6 to 95 fermions held together by a Gaussian well

N identical fermions move in the three-dimensional continuum at zero total momentum, with H = Σpᵢ²/2m + Σv(rᵢⱼ) over all pairs and v(r) = −20 exp(−r²). Units are ħ = m = 1. They have four spin states. Bound the bottom E of the spectrum when these hold 2 + 2 + 1 + 1, 4 + 3 + 2 + 1, 9 + 9 + 5 + 4 or 35 + 35 + 13 + 12 particles.

Bounds are rounded outwards (lower ones down, upper ones up), with each boson energy in the summary rounded up. Gaps come from the printed numbers.

Pairs. At zero total momentum H is the sum over pairs of ap² + v with a = 2/N (Hall–Post), so an even pair is above that operator's lowest even level, and an odd pair above its lowest odd one (0 if there is none). Even pairs outnumber odd ones by at most Σ(column − row) over the Young diagram whose columns are the spin populations.
Stars. H is also half the sum, over each choice of a central particle, of the others moving independently around it in ap² + v with a = 1/(N − 1) (Lévy-Leblond). They must fill its levels by Pauli's rule. Let Fₙ be the sum of the lowest n states; labels such as 1p count the levels within a partial wave. A spin state with n particles then contributes [(N − n)Fₙ + nFₙ₋₁]/2.
Upper bounds come from determinants of oscillator orbitals, the lowest being exp(−r²/2s), filled in the order x, y, z, xx, xy, xz, yy, …. With Q quanta, their internal kinetic energy is (Q + (3/2)(N − 1))/2s, and their potential energy is a sum of Talmi integrals Iₖ, the means of v in the densities r²ᵏ exp(−r²/2s). As v is concave in r², any tangent α + λr² lies above it, and that solvable problem bounds E from the same side (envelope theory).

N = 2 + 2 + 1 + 1. At a = 1/3 the even and odd levels are at least −12.90 and −8.64. The diagram gives 5, so at least 5 of the 15 pairs are odd, and E ≥ 10 × (−12.90) + 5 × (−8.64) ≥ −172.2. At a = 1/5 the lowest states are at or above −14.39 (1s) and −10.92 (1p ×3), so E ≥ 4 F₂ + 7 F₁ = 4 × (−25.31) + 7 × (−14.39) ≥ −202.0. The determinant has Q = 2 and ⟨H⟩ = 4.75/s + (39/4)I₀ + (9/2)I₁ + (3/4)I₂. At s = 0.0812, I₀, I₁, … ≈ −15.959, −13.729, −11.811, so ⟨H⟩ ≈ 58.5 − 226.2 and E ≤ −167.7. The tangent at r = 0.531 has α ≈ −19.34 and λ ≈ 15.09, so E ≤ 15α + 9.5√(12λ) ≤ −162.2.

N = 4 + 3 + 2 + 1. At a = 1/5 the even and odd levels are at least −14.39 and −10.92. The diagram gives 0, so on average at least 22.5 of the 45 pairs are odd, and E ≥ 22.5 × (−14.39) + 22.5 × (−10.92) ≥ −569.5. At a = 1/9 the lowest states are at or above −15.74 (1s) and −13.05 (1p ×3), so E ≥ 3 F₄ + 5.5 F₃ + 5.5 F₂ + 5.5 F₁ = 3 × (−54.89) + 5.5 × (−41.84) + 5.5 × (−28.79) + 5.5 × (−15.74) ≥ −639.8. The determinant has Q = 6 and ⟨H⟩ = 9.75/s + (79/4)I₀ + (41/2)I₁ + (19/4)I₂. At s = 0.0605, I₀, I₁, … ≈ −16.8508, −15.0320, −13.4094, so ⟨H⟩ ≈ 161.16 − 704.65 and E ≤ −543.4. The tangent at r = 0.495 has α ≈ −19.489 and λ ≈ 15.654, so E ≤ 45α + 19.5√(20λ) ≤ −531.9.

N = 9 + 9 + 5 + 4. At a = 2/27 the even and odd levels are at least −16.49 and −14.25. The diagram gives −57, so at least 204 of the 351 pairs are odd, and E ≥ 147 × (−16.49) + 204 × (−14.25) ≥ −5332. At a = 1/26 the lowest states are at or above −17.45 (1s), −15.79 (1p ×3), −14.24 (2s) and −14.18 (1d ×5), so E ≥ 18 F₉ + 9 F₈ + 11 F₅ + 14 F₄ + 2 F₃ = 18 × (−135.78) + 9 × (−121.60) + 11 × (−79.06) + 14 × (−64.82) + 2 × (−49.03) ≥ −5414. The determinant has Q = 34 and ⟨H⟩ = 36.5/s + (1499/16)I₀ + (2475/16)I₁ + (315/16)I₂ + (1069/16)I₃ + (129/8)I₄. At s = 0.0352, I₀, I₁, … ≈ −18.0597, −16.8719, −15.7623, −14.7256, −13.7571, so ⟨H⟩ ≈ 1036.93 − 5817.85 and E ≤ −4780. The tangent at r = 0.433 has α ≈ −19.69 and λ ≈ 16.58, so E ≤ 351α + 73√(54λ) ≤ −4726.

N = 35 + 35 + 13 + 12. At a = 2/95 the even and odd levels are at least −18.10 and −16.85. The diagram gives −1237, so at least 2851 of the 4465 pairs are odd, and E ≥ 1614 × (−18.10) + 2851 × (−16.85) ≥ −77253. At a = 1/94 the lowest states are at or above −18.64 (1s), −17.75 (1p ×3), −16.88 (2s), −16.86 (1d ×5), −16.01 (2p ×3), −15.99 (1f ×7), −15.18 (3s), −15.16 (2d ×5) and −15.13 (1g ×9), so E ≥ 60 F₃₅ + 35 F₃₄ + 41 F₁₃ + 48 F₁₂ + 6 F₁₁ = 60 × (−560.18) + 35 × (−545.05) + 41 × (−221.10) + 48 × (−205.09) + 6 × (−189.08) ≥ −72732. The determinant has Q = 255 and ⟨H⟩ = 198/s + ⟨V⟩. At s = 0.0182, ⟨H⟩ ≈ 10879.1 − 77057.9 and E ≤ −66178. The tangent at r = 0.384 has α ≈ −19.8028 and λ ≈ 17.2580, so E ≤ 4465α + 396√(190λ) ≤ −65743.

Summary. The first bound puts every pair in the even level. The gap is between the best lower bound and the upper one, relative to the size of the lower bound.
N | no Pauli rule | parity | stars | upper bound | gap
2 + 2 + 1 + 1 | −193.5 | −172.2 | −202.0 | −167.7 | 2.6% (parity)
4 + 3 + 2 + 1 | −647.6 | −569.5 | −639.8 | −543.4 | 4.6% (parity)
9 + 9 + 5 + 4 | −5788 | −5332 | −5414 | −4780 | 10% (parity)
35 + 35 + 13 + 12 | −80817 | −77253 | −72732 | −66178 | 9.0% (stars)
Subtracting the energy of a Gaussian state of as many bosons proves that antisymmetry costs at least −172.2 + 193.2 = 21.0 for N = 6, −569.5 + 647.0 = 77.5 for N = 10, −5332 + 5787 = 455 for N = 27 and −72732 + 80784 = 8052 for N = 95.